Two fermions and an impurity in a one-dimensional trap

Two identical fermions A of mass 2 and an atom B of mass 3 move on a continuous line, each in a harmonic trap with ħ = ω = 1. Pairs repel by gδ(x − x′), with g(AB) = 10. E is the third level of even parity of the internal motion, without the centre of mass's ½.

Bounds are rounded outwards (lower ones down, upper ones up). Gaps come from the printed numbers.

In mass-scaled coordinates this is a plane oscillator, where a pair of reduced mass μ makes a δ line of strength γ = g√μ: 10√(6/5) = 10.954 for AB. Each ordering fills a wedge of angle φ, with cos²φ = 1 × (6/5)/2² = 3/10 (56.789°) for AAB and cos²φ = (6/5) × (6/5)/3² = 4/25 (66.422°) for ABA. Free levels are 3, 5, 5, 7, 7, 7, 9, 9, …, and hard cores on all three pairs give 1 + 360°/66.422° in ABA, so 5 ≤ E ≤ 6.420.

In the free states with (3, 1) and (1, 3) quanta along and across AA, √π V = 2 × 10.954 × [[0.33075, 0.14175], [0.14175, 0.54075]] ≈ [[7.2461, 3.1055], [3.1055, 11.8468]], with eigenvalues 5.682 and 13.411, so first order estimates 5 + 13.411/√π = 12.566, beyond even the hard-core value.

Weinstein weakens each line by letting it act on only n Hermite modes. With G their free resolvent, each negative eigenvalue of 1/γ + G(ε) is a level lifted above ε. Take ε = 5.58 and the mode exp(−x²/2), which leaves 5.08 for the motion across. On one line G = Γ(−2.29)/2Γ(−1.79) = −0.2428. Between lines √π G = Σⱼ C(2j, j) 4⁻ʲ cos²ʲφ/(2j + 1 − ε):
AB and the other AB: −1/4.58 − (2/25)/2.58 − (6/625)/0.58 + (4/3125)/1.42 + 0.000179/3.42 + …, so the whole series gives G = −0.1495.
On the normalized difference of the AB modes, 1/γ + G = 0.0913 − 0.2428 + 0.1495 ≈ −0.0020. Of three free levels under 5.58, two can stay, so E ≥ 5.58. At 5.63, 0.034 lifts zero of three, too few.

Rayleigh–Ritz with polynomials in each wedge's polar coordinates gives upper bounds. Gaps are relative to the shift from 5, about 1.22.
n | trial functions | lower | upper | gap | time
1 | hard cores | 5.58 | 6.42 | 69% | 40 ms
2 | hard cores | 6.10 | 6.42 | 26% | 50 ms
4 | 36 | 6.220 | 6.231 | 0.90% | 50 ms
8 | 78 | 6.22058703 | 6.22058789 | 7.0×10⁻⁵% | 60 ms
So 6.22058703 ≤ E ≤ 6.22058789.

The same methods enclose the other low levels of this symmetry.
level | free | bounds (lower at n = 8) | all cores hard
lowest | 3 | [4.076182, 4.076184] | 1 + 180°/56.789° ≈ 4.170 in AAB
second | 5 | [6.054418, 6.054424] | 3 + 180°/56.789° ≈ 6.170 in AAB
fourth | 7 | [7.240164, 7.240165] | 1 + 360°/56.789° ≈ 7.339 in AAB
fifth | 7 | [8.034869, 8.034887] | 5 + 180°/56.789° ≈ 8.170 in AAB
sixth | 7 | [8.202258, 8.202264] | 3 + 360°/66.422° ≈ 8.420 in ABA

Scaling all couplings:
g(AB) | lower at n = 16 | upper
1 | 5.5214785 | 5.5214787
5 | 6.0522492 | 6.0522494
20 | 6.3195090 | 6.3195091
100 | 6.4000626 | 6.4000627